Quantum Max Cut on a graph with 7 vertices and 14 edges

On 7 qubits, hᵢⱼ = (1 − SWAPᵢⱼ)/2 projects on a singlet. Bound the top eigenvalue λ of Σ hᵢⱼ over the 14 edges 1–2, 1–3, 1–4, 2–3, 2–4, 2–7, 3–4, 3–6, 3–7, 4–5, 4–7, 5–6, 5–7, 6–7.

Bounds are rounded outwards (lower ones down, upper ones up). Percentages come from the printed bounds, and the share of λ that the matching achieves is rounded down.

Any state's score bounds λ from below. A maximum cut, {1,4,6,7} | {2,3,5}, misses 1–4, 2–3, 4–7, 6–7, and scores 10/2 as a product state. Singlets on the matching 2–7, 3–6, 4–5 leave 1/4 on the other edges, and score 3 + 11/4 = 5.75.

From above, a star of d edges has Σh ≤ (d+1)/2, so the positive parts of 2⟨h⟩ − 1 form a fractional matching. Its dual, yᵢ + yⱼ ≥ 1 with y = 1/2 on every vertex, gives λ ≤ (14 + 3.5)/2 = 8.75.

Squares of Hermitian operators are nonnegative, and expand by h² = h and {hᵢⱼ, hᵢₖ} = (hᵢⱼ + hᵢₖ − hⱼₖ)/2. Images are under (3 4)(5 6).
  (9 − 5(h₁₂ + h₂₃ + h₂₄ + h₂₇))² = 81 − 27.5(h₁₂ + h₂₃ + h₂₄ + h₂₇) − 12.5(h₁₃ + h₁₄ + h₁₇ + h₃₄ + h₃₇ + h₄₇), weight 6
  (6 − 4h₃₆ − 3(h₅₆ + h₆₇))² = 36 − 20h₃₆ − 16.5(h₅₆ + h₆₇) − 6(h₃₅ + h₃₇) − 4.5h₅₇, weight 5, 2 images
  (3 − 2(h₁₃ + h₁₄ + h₃₄))² = 9 − 6(h₁₃ + h₁₄ + h₃₄), weight 15
  (3 − 2(h₃₆ + h₃₇ + h₆₇))² = 9 − 6(h₃₆ + h₃₇ + h₆₇), weight 10, 2 images
The weighted sum is ≥ 0, with constant 6×81 + 2×5×36 + 15×9 + 2×10×9 = 1161. Dropping non-edges, each coefficient of −h should reach 165:
  1–2: 6×27.5 = 165
  1–3, 1–4: 6×12.5 + 15×6 = 165
  2–3, 2–4: 6×27.5 = 165
  2–7: 6×27.5 = 165
  3–4: 6×12.5 + 15×6 = 165
  3–6, 4–5: 5×20 + 10×6 = 160, short by 5 each
  3–7, 4–7: 6×12.5 + 5×6 + 10×6 = 165
  5–6: 2×5×16.5 = 165
  5–7, 6–7: 5×4.5 + 5×16.5 + 10×6 = 165
Since h ≤ 1, λ ≤ (1161 + 10)/165 < 7.0970.

Diagonalization certifies 6.57674 ≤ λ ≤ 6.57675. Measured from the lower end, the stars are 33% off and these squares 7.9%. At level k of a hierarchy, a semidefinite program finds the best sum of squares of degree-k polynomials in Paulis or swaps:
  Pauli level 1 (13 moments): λ ≤ 8.3751, 27% off
  swap level 1 (70 moments): λ ≤ 6.7843, 3.2% off
  Pauli level 2 (70 moments): λ ≤ 6.7409, 2.5% off
  swap level 2 (127 moments, 0.7 s): λ ≤ 6.57675, <0.001% off

Uncertified ⟨h⟩ at swap level 1 (in brackets, the top eigenstate), for one edge of each symmetry class: 0.67 (0.59) on 1–2, 0.43 (0.33) on 1–3, 0.25 (0.32) on 2–3, 0.76 (0.82) on 2–7, 0.52 (0.63) on 3–4, 0.69 (0.78) on 3–6, 0.36 (0.22) on 3–7, 0.68 (0.63) on 5–6, 0.35 (0.31) on 5–7. The relaxation puts 7.749 on the 21 pairs within {1…7}, where a total spin ≥ 1/2 allows (7 − 1)(7 + 3)/8 = 7.5. That constraint alone gives 6.6425, closing 68% of the gap. Summed before rounding, the relaxation puts 4.017 on 1–2, 1–3, 1–4, 2–3, 2–4, 2–7, 3–4, 3–7, 4–7, whose top eigenvalue is ≈ 4.000. That constraint alone gains almost nothing.

Total spin 7/2 scores 0. For each lower total spin S, the top eigenvalue, and its bound from swap level 1 with ⟨hS²⟩ = S(S+1)⟨h⟩ imposed:
  S = 5/2, irrep [6,1], dimension 7 − 1 = 6: x/2 ≈ 3.207, where x² − 10x + 23 = 0; bound 3.208
  S = 3/2, irrep [5,2], dimension 21 − 7 = 14: 5.347; bound 5.425
  S = 1/2, irrep [4,3], dimension 35 − 21 = 14: 6.577; bound 6.640
Only S = 1/2 has a bound reaching λ.

By the printed squares alone, the matching achieves 5.75/7.0970 ≥ 81.0% of λ.